Casimir inequalities for a spin-1 Heisenberg strip with two sites, one hexagon and two heptagons per cell

Each cell n ∈ ℤ has spins aₙ and bₙ of length 1 (ħ = 1), and

H = Σₙ [aₙ·bₙ₊₁ + bₙ·aₙ₊₂ + aₙ·aₙ₊₂].

Bound the ground-state energy per cell, e, in exact rationals by adding angular momenta.

Bounds are rounded outwards (lower ones down, upper ones up), but a fraction's decimal after ≈ is rounded to the nearest. The gap and percentages come from the printed bounds, and the one after “at most” is rounded up.

Averaged over n, let x = ⟨aₙ·bₙ₊₁ + bₙ·aₙ₊₂⟩/2 and y = ⟨aₙ·aₙ₊₂⟩, so that e = 2x + y. A block here is two groups of spins, with one coupling inside each and one between them. The pairs in a group of total length A add up to [A(A + 1) − Σs(s + 1)]/2, and groups of lengths A ≥ B have a scalar product in [−B(A + 1), AB]. A block's lowest level, averaged over its images under the lattice's symmetries, is a linear inequality on the means, and a linear program combines these.

Single bonds give x ≥ −2 and y ≥ −2, so e ≥ −4 − 2 = −6.

Blocks of three spins:
- b₂·(a₁ + a₄) ≥ −1×(2 + 1), so x ≥ −3/2 (the last optimum had −2).
- a₃·(a₁ + b₁) ≥ −1×(2 + 1), so x + y ≥ −3 (was −4).
Then e = x + (x + y) ≥ −3/2 − 3 = −9/2 = −4.5. An optimal point is x = −3/2, y = −3/2.

Blocks of four spins:
- a₃·(a₁ + b₁ + b₄) ≥ −1×(3 + 1), so 2x + y ≥ −4 (was −9/2).
Then e = (2x + y) ≥ −4. An optimal point is x = −4/3, y = −4/3. Such blocks of five or six gain nothing in x and y alone.

Bring in the uncoupled p = ⟨aₙ·bₙ + bₙ·aₙ₊₁⟩/2, q = ⟨bₙ·bₙ₊₁⟩, r = ⟨bₙ·bₙ₊₃⟩ and t = ⟨aₙ·bₙ₊₃ + bₙ·aₙ₊₄⟩/2, which must cancel in the end:
- a₃·(a₁ + b₁ + b₄ + a₅) ≥ −1×(4 + 1), so x + y ≥ −5/2 (was −8/3).
- With a₁ + b₁ + b₄ of length 0, 1, 2 or 3, 3 a₃·(a₁ + b₁ + b₄) + a₁·b₁ + a₁·b₄ + b₁·b₄ is at least 0 − 3 = −3, −6 − 2 = −8, −9 + 0 = −9 or −12 + 3 = −9, so 6x + 3y + p + r + t ≥ −9.
- With a₁ + b₂ of length 0, 1 or 2, −b₁·(a₁ + b₂) + a₁·b₂ is at least 0 − 2 = −2, −1 − 1 = −2 or −2 + 1 = −1, so x − p − q ≥ −2.
- With b₁ + b₂ of length 0, 1 or 2, −2 a₂·(b₁ + b₂) + b₁·b₂ is at least 0 − 2 = −2, −2 − 1 = −3 or −4 + 1 = −3, so −4p + q ≥ −3.
- With a₁ + b₁ of length 0, 1 or 2, −2 b₄·(a₁ + b₁) + a₁·b₁ is at least 0 − 2 = −2, −2 − 1 = −3 or −4 + 1 = −3, so p − 2r − 2t ≥ −3.
Then e = (1/11)(x + y) + (10/33)(6x + 3y + p + r + t) + (1/11)(x − p − q) + (1/11)(−4p + q) + (5/33)(p − 2r − 2t) ≥ −5/22 − 30/11 − 2/11 − 3/11 − 5/11 = −85/22 ≈ −3.8636. An optimal point is x = −15/11, y = −25/22, p = 8/11, q = −1/11, r = 19/22, t = 1.

All two-group blocks of up to six among nine consecutive spins (ordered a₁, b₁, a₂, …), with 12 unknowns, give e ≥ −3.7928 from 12 inequalities, a separate certificate that is not printed. The uncoupled p, q, r and t were picked with hindsight, by trying subsets of the means in this program's certificate.

From above, take products of blocks in which two groups at full length are coupled to their least total spin. The projection theorem gives the moments, and a bond between blocks has their product. Periods of 1, 2, 3 and 4 cells were searched.
- Single spins, repeated every three cells: point a₁, b₁, b₃ up and a₂, b₂, a₃ down. Then x = −1 and y = (−2×1 + 1)/3 = −1/3, so e ≤ −7/3 ≈ −2.3333.
- Pairs: nothing lower was found.
- Up to five spins, repeated every three cells: couple a₁ + b₁ + a₅ (spin 3) with a₃ to total spin 2, pointing up, so that, for example, ⟨a₁·a₃⟩ = −4/3, ⟨aᶻ₁⟩ = 8/9 and ⟨aᶻ₃⟩ = −2/3; point b₂, b₃ down. Then x = (−4×8/9 − 16/27 − 4/3)/6 = −74/81 and y = (−2×4/3 + 64/81)/3 = −152/243, so e ≤ −596/243 ≈ −2.4527.

Numerically, weighted clusters of 8 spins certify e ≥ −3.989 (0.4 s for the best cluster tried), and a matrix-product state of bond dimension 32 certifies e ≤ −3.305 (1 s). The gap between the rational bounds −3.7928 (from all two-group blocks) and −596/243 is 1.34, about 41% of |e| ≈ 3.305. By the numerical bounds, the rational lower bound's own error is at most 37% of that gap.

The matrix-product state has x = −1.212, y = −0.881, p = 0.532, q = −0.308, r = 0.693 and t = 0.764 (uncertified). Its excess over −85/22, which includes its own error, is the sum of each inequality's slack times its multiplier:

inequality | slack | multiplier | product
x + y ≥ −5/2 | 0.407 | 1/11 | 0.037
6x + 3y + p + r + t ≥ −9 | 1.074 | 10/33 | 0.325
x − p − q ≥ −2 | 0.564 | 1/11 | 0.051
−4p + q ≥ −3 | 0.564 | 1/11 | 0.051
p − 2r − 2t ≥ −3 | 0.618 | 5/33 | 0.094

These products, from the rounded means, add up to 0.558.

With coupling J on the y bonds, e = 2x + Jy. Keep to coupled pairs. Other blocks then matter too:
- a₃·(a₁ + a₅) ≥ −1×(2 + 1), so y ≥ −3/2.

J | optimal x, y | e ≥
0 to 2 | −3/2, −1 | −3 − J
2 to 4 | −1, −3/2 | −2 − (3/2)J